Weighted clusters for the transverse-field Ising antiferromagnet on the kagome lattice with fully connected hexagons, J = (0.8, 1, 0.8), h = 1.5

Spins 1/2 with Pauli matrices X, Y, Z sit on the infinite kagome lattice with fully connected hexagons. Its 2D cell has three sites (A1 to A3), and A2(0,−1) is A2 shifted by (0,−1) cells. Each cell's 15 bonds form three symmetry classes:
class 1, J₁ = 0.8: A1–A2, A1–A2(0,−1), A1–A3, A1–A3(1,−1), A2–A3, A2–A3(1,0) (making a connected net)
class 2, J₂ = 1: A1–A2(−1,0), A1–A2(1,−1), A1–A3(1,0), A1–A3(0,−1), A2–A3(0,1), A2–A3(1,−1) (second neighbours, making separate nets)
class 3, J₃ = 0.8: A1–A1(1,0), A2–A2(1,−1), A3–A3(0,1) (diameters of the hexagons, making chains)
H = Σ J ZᵢZⱼ − h Σ Xᵢ counts each bond once, with h = 1.5. Bound the ground-state energy per site, e.

Bounds are rounded outwards (lower ones down, upper ones up). Unless stated otherwise, gaps and percentages come from the printed numbers.

Let z₁, z₂, z₃ be the means of ⟨ZZ⟩ over each class and x that of ⟨X⟩ over the sites. Then e = 1.6 z₁ + 2z₂ + 0.8 z₃ − 1.5 x. A site's X term anticommutes with its half of its bonds, of norm 4.4. Their squares add, so e ≥ −√(1.5² + 4.4²) ≥ −4.6487.

Any state bounds e from above. These repeat a unit along the given cell vectors, perhaps with commuting or disjoint gates on top, so that interval arithmetic can evaluate them on the infinite lattice.
optimized unit | repeated by | e ≤
six unentangled spins | (1,0) (1,−2) | −1.5451
three spins with 15 commuting gates exp(−iθSᶻSᶻ), one a bond, in local axes | (1,0) (0,1) | −1.7961
one 15-site cluster | (2,−3) (1,1) | −1.7186
one 15-site cluster joined by three 4-site and one 3-site gate | (2,−3) (1,1) | −1.7920

For Anderson's cluster bound, spread one cell's total couplings, 4.8 for z₁, 6 for z₂, 2.4 for z₃ and −4.5 for x, over the matching terms in a cluster, to make an operator W. Averaged over its symmetry copies, ⟨W⟩ = 3e in the ground state, so e ≥ λ/3 for its lowest eigenvalue λ. The weights can be tuned, and other terms added with weights that cancel over equivalent places, since neither changes that average. These are six of 50 clusters tried with tuned weights, each the best trade-off of bound and simplicity in its size range, except IV, picked as a weaker contrast:
I, a 5-site simplex: A1, A3, A1(−1,0), A2(−1,0), A3(0,−1)
II, a 6-site simplex: A1, A3, A1(−1,0), A2(−1,0), A2(0,−1), A3(0,−1)
III, a 5-site simplex with four of its 22 neighbours: A1, A3, A1(−1,0), A2(−1,0), A3(0,−1), A2(0,−1), A2(−2,1), A3(−1,1), A1(−2,1)
IV, a tetrahedron with five of its 19 neighbours: A1, A3, A1(−1,0), A2(−1,0), A1(−1,1), A2(0,−1), A3(0,−1), A2(−1,−1), A3(1,−1)
V, A1 with its ten neighbours: A1, A1(1,0), A1(−1,0), A2, A3, A2(0,−1), A3(1,−1), A2(−1,0), A3(1,0), A3(0,−1), A2(1,−1)
VI, A1 with its ten neighbours and two further sites: A1, A1(1,0), A1(−1,0), A1(2,0), A1(−2,0), A2, A3, A2(0,−1), A3(1,−1), A2(−1,0), A3(1,0), A3(0,−1), A2(1,−1)

The table has certified lower bounds on e, with the number of free weights in brackets. The gap is from a row's best bound to the best trial state's energy, relative to that energy's magnitude, 1.7961.
cluster | sites | bonds by class | equal weights | tuned weights | added pair terms | added three-site terms | gap | seconds
I | 5 | 4+4+2 | −2.0605 | −2.0343 (5) | −2.0343 (11) | −2.0333 (34) | 13% | 0.2
II | 6 | 6+6+3 | −1.9413 | none free | none free | none free | 8.1% | <0.1
III | 9 | 8+9+4 | −1.9932 | −1.9108 (15) | −1.8653 (41) | −1.8634 (167) | 3.7% | 22
IV | 9 | 12+6+3 | −2.3317 | −1.9390 (3) | −1.8969 (7) | −1.8965 (20) | 5.6% | 0.4
V | 11 | 14+12+6 | −1.9779 | −1.8782 (10) | −1.8457 (30) | −1.8446 (139) | 2.7% | 29
VI | 13 | 14+12+8 | −2.0504 | −1.8781 (12) | −1.8457 (43) | not run | 2.8% | 26
On V, tuned weights close 55% of the gap from −1.9779, added pair terms 18% and added three-site terms 0.61%.

Number the sites of V from 1 to 11. Each row's terms share its weight evenly.
for | terms | equal weight | mean in a ground state of that W | tuned weight
z₁ | 1–4, 1–5, 1–6, 1–7 | 48/35 | −0.009 | 2.47
z₁ | 2–9, 2–11, 3–8, 3–10 | 48/35 | −0.026 | 1.17
z₁ | 4–5, 6–7 | 24/35 | −0.494 | 0.01
z₁ | 4–9, 5–8, 6–10, 7–11 | 48/35 | 0.025 | 1.15
z₂ | 1–8, 1–9, 1–10, 1–11 | 2 | −0.237 | 3.96
z₂ | 2–4, 2–7, 3–5, 3–6 | 2 | −0.187 | 0.72
z₂ | 4–7, 5–6 | 1 | −0.357 | 0.36
z₂ | 8–10, 9–11 | 1 | −0.225 | 0.96
z₃ | 1–2, 1–3 | 0.8 | −0.186 | 1.24
z₃ | 4–11, 5–10, 6–8, 7–9 | 1.6 | −0.176 | 1.16
x | 1 | −9/22 | 0.769 | −3.25
x | 2, 3 | −9/11 | 0.889 | −0.07
x | 4, 5, 6, 7 | −18/11 | 0.760 | −0.12
x | 8, 9, 10, 11 | −18/11 | 0.878 | −1.06
Equal weights let z₁ be −0.494 on 4–5 but 0.025 on the equivalent 4–9. Tuning gives these two terms the weights 0.0050 and 0.29, and both means become −0.080 in a mixture of the tuned W's lowest states. With these rounded weights, interval Cholesky factorization proves W ≥ −5.6347, so e ≥ −1.8783. The table's −1.8782 comes from a separate certificate, with the weights tuned to seven decimals.

That optimum still tells apart operators that the lattice makes equivalent. Added terms equalize the sets (a), (b) and (c) in turn, each the best of up to four tried, using seven of the 20 further free weights.
set | added terms | mean just before its turn | weight
(a) | Y₁Y₈, Y₁Y₉, Y₁Y₁₀, Y₁Y₁₁ | 0.197 | −0.5
(a) | Y₂Y₄, Y₂Y₇, Y₃Y₅, Y₃Y₆ | 0.333 | 0.17
(a) | Y₄Y₇, Y₅Y₆ | 0.321 | 0.1
(a) | Y₈Y₁₀, Y₉Y₁₁ | 0.338 | 0.23
(b) | Y₁Y₄, Y₁Y₅, Y₁Y₆, Y₁Y₇ | 0.137 | −0.46
(b) | Y₂Y₉, Y₂Y₁₁, Y₃Y₈, Y₃Y₁₀ | 0.173 | 0.24
(b) | Y₄Y₅, Y₆Y₇ | 0.015 | −0.08
(b) | Y₄Y₉, Y₆Y₁₀, Y₅Y₈, Y₇Y₁₁ | 0.173 | 0.3
(c) | Y₁Y₂, Y₁Y₃ | 0.130 | −0.3
(c) | Y₄Y₁₁, Y₇Y₉, Y₆Y₈, Y₅Y₁₀ | 0.201 | 0.3
The 14 earlier weights are now 2.2, 1.25, −0.03, 1.38, 3.51, 0.98, 0.55, 0.96, 1.02, 1.38, −3.28, −0.12, −0.47, −0.63. With this rounding, W ≥ −5.5402, so e ≥ −1.8468, a gain of 0.0315. With unrounded weights, the three steps bring 77%, 12% and 11% of the gain. The table's −1.8457 comes from a separate certificate, with all 30 free weights tuned to seven decimals.

The best lower bound is the table's entry for V with added three-site terms, whose certificate isn't printed. So −1.8446 ≤ e ≤ −1.7961, which is 0.2510 to 0.2995 below the unentangled state's −1.5451.
uncertified mean | optimum of cluster V | best trial state | difference × coefficient in e
z₁ | −0.0642 | −0.0583 | 0.0094
z₂ | −0.1888 | −0.1393 | 0.0990
z₃ | −0.0678 | −0.0801 | −0.0098
x | 0.8734 | 0.9067 | −0.0500
The last column adds up to 0.0486, which differs from cluster V's gap of 0.0485 owing to rounding.

Retuning cluster V, without added terms, at other values of h gives these bounds, beside its uncertified means:
h | e ≥ | z₁ | z₂ | z₃ | x
0 | −0.9334 | −0.08 | −0.33 | −0.17 | 0.00
0.5 | −1.0983 | −0.08 | −0.30 | −0.09 | 0.60
1 | −1.4581 | −0.08 | −0.23 | −0.08 | 0.80
2 | −2.3236 | −0.08 | −0.16 | −0.08 | 0.91
2.5 | −2.7830 | −0.07 | −0.14 | −0.08 | 0.93
3.5 | −3.7259 | −0.07 | −0.11 | −0.07 | 0.95
Used as a trial state at another h, the original ground state has energy e + (−x)(h − 1.5), which can't be below that row's bound. Since e ≤ −1.7961, h = 3.5 gives x ≤ (−3.7259 + 1.7961)/(−2) ≤ 0.965 and h = 0.5 gives x ≥ (−1.0983 + 1.7961)/1 ≥ 0.697.